The dipole moment μ_z of NCl⁺ from density matrices under an energy cap

NCl⁺ has a bond of 1.49 Å, with z pointing from N to Cl. Ĥ is the Coulomb Hamiltonian of 11 electrons (12 more are frozen) in 8 orbitals: 5σ² 6σ² 7σ² 2π⁴ 3π¹ of Hartree–Fock (ROHF) in cc-pVTZ, and the 2 virtual combinations closest to the STO-3G space. Its rounded integrals define a finite-basis problem, not the continuum one. Energies are in mEh, with totals counted from E(ROHF) = −513.489 Eh. The spin-averaged Fock levels are 5σ −1699 (54% on Cl), 6σ −1258 (60% on Cl), 7σ −955 (68% on N), 2π −920/−904, 3π −534/−272 and 8σ 80 (54% on Cl). Percentages are uncertified weights of orbitals on atoms and, below, of vectors in excitations i → a of the ROHF determinant (only the largest are listed).

ψ is the lowest of 252 ²B₁ states (in C₂v), and A is the dipole moment μ_z, Σqz over all charges q, about the centre of nuclear charge (in D). Operators are projected on these states. Enclose ⟨A⟩ in ψ by semidefinite programs over the 352 elements of the spin-averaged one- and two-electron density matrices, given the electron number N, the spin S and an upper bound U on the energy. Only the mean of S² is imposed, which is weaker than working in the state of largest S_z. Bounds are rounded outwards. Widths are taken from the printed bounds; other table entries, intermediate steps and diagnostics use unrounded values.

The one-electron matrix of A has the rounded eigenvalues −4.43, −2.14, −1.76, −0.23, 3.43, 4.81, 4.95, 6.91, and the frozen electrons add −10.73. Filling the unrounded ones from either end with 6 up spins and 5 down spins gives A₋ = −16.3 ≤ A ≤ A₊ = 27.3. Shell by shell, ROHF gives −10.734 (frozen electrons) + 2×1.386 (5σ) + 2×0.071 (6σ) + 2×3.214 (7σ) − 4×0.458 (2π) + 3.598 (3π) ≈ 0.37. Every state has ⟨O†O⟩ ≥ 0 for O ~ aa (D), a†a† (Q) and a†a (G), and ⟨O†O + OO†⟩ ≥ 0 for aaa (T1) and a†aa (T2). For O ~ a†a that keep its spin and spatial symmetry, the eigenstate ψ also obeys 8 Brillouin equations ⟨[Ĥ, O]⟩ = 0 (B) and, being the lowest, stability, ⟨[O†, [Ĥ, O]]⟩ ≥ 0 (St). So ⟨A⟩ lies between the extremes of A over all density matrices that pass these tests and have ⟨Ĥ⟩ ≤ U; no gap is needed. With U = −90.76, from full CI, verified dual solutions give these intervals, whose widths are in units of 0.606, the distance from ROHF's 0.373 to the uncertified true 0.979:
conditions | largest block | seconds | energy ≥ | ⟨A⟩ | width
D and occupations ≤ 2 | 16 | 0.18 | −7625 | [−16.3, 27.2] | 72
DQ | 16 | 0.22 | −476 | [−3.9, 9.5] | 22
DQG | 24 | 0.61 | −107 | [−0.6, 2.6] | 5.3
DQG + B | 24 | 0.58 | −107 | [0.4, 1.7] | 2.1
DQG + T1 + T2 | 160 | 18 | −94.4 | [0.2, 1.8] | 2.6
DQG + T1 + T2 + B | 160 | 17 | −94.4 | [0.75, 1.27] | 0.86

B removes 59% of the DQG width. It cannot raise the energy bound, since the relaxed set is closed under orbital rotations. T1 and T2 take the distance from that bound to U from 16.24 to 3.64, for which a square-root law predicts a width of 3.2×√(3.64/16.24) ≈ 1.5; it is 1.6. Keeping occupations between 0 and 2, DQG + B gives [0.3, 1.7] without D, [−0.6, 3.3] without Q and [−1.6, 6.7] without G.

On states of this N and S, with the squares O†O sorted by O's spin, the DQG certificates read, with rounded multipliers, A + 0.6 ⪰ 0.0506(U − Ĥ) + squares, whose mean in ψ includes 53% from singlet G, 21% from triplet G and 12% from singlet Q; and 2.6 − A ⪰ 0.0501(U − Ĥ) + squares, whose mean in ψ includes 61% from singlet G, 16% from triplet G and 11% from singlet Q. DQG's extreme one-electron density matrices (uncertified) differ most in:
element | of A | at the minimum | in ψ | at the maximum
2π–3π | 2.96 | −0.023 | 0.080 | 0.179
7σ–8σ | 2.93 | −0.134 | −0.069 | −0.004
3π (one orbital) | 3.18 | 0.141 | 0.093 | 0.205
2π (one orbital) | 0.01 | 1.933 | 1.925 | 1.880
The minimum has |⟨[Ĥ, O]⟩| = 230 for the rotation of 7σ into 8σ, and a violated doublet T2 condition, led by a†(3π) a(2π) a(8σ). The maximum has |⟨[Ĥ, O]⟩| = 230 for the rotation of 7σ into 8σ, and a violated doublet T2 condition, led by a†(3π) a(3π) a(3π).

Looser caps give these intervals, beside the extremes over genuine states under the same cap:
cap U | all ²B₁ states (uncertified) | DQG | DQG + B | DQG + B + St
none | – | [−16.3, 27.3] | [−13.2, 25.5] | [−6.0, 13.2]
0 (ROHF) | [−2.8, 4.8] | [−3.1, 5.2] | [−0.8, 2.9] | [−0.7, 2.9]
−84.1 (CISD) | [−0.1, 2.0] | [−0.9, 3.0] | [0.3, 1.8] | [0.3, 1.8]
−90.76 (full CI) | [0.939, 1.020] | [−0.6, 2.6] | [0.4, 1.7] | [0.4, 1.7]

Under the ROHF and CISD caps, DQG + B gives a narrower interval than perfect knowledge of which density matrices belong to states would. With no cap, B and St leave 44% of DQG's interval, and B alone 89%. The ROHF value, 0.373, is first excluded by DQG + B, and DQG + T1 + T2 + B proves that correlation in this space raises ⟨A⟩ by 0.37 to 0.90 D. ⟨A⟩ is positive, as DQG + B is the first to prove.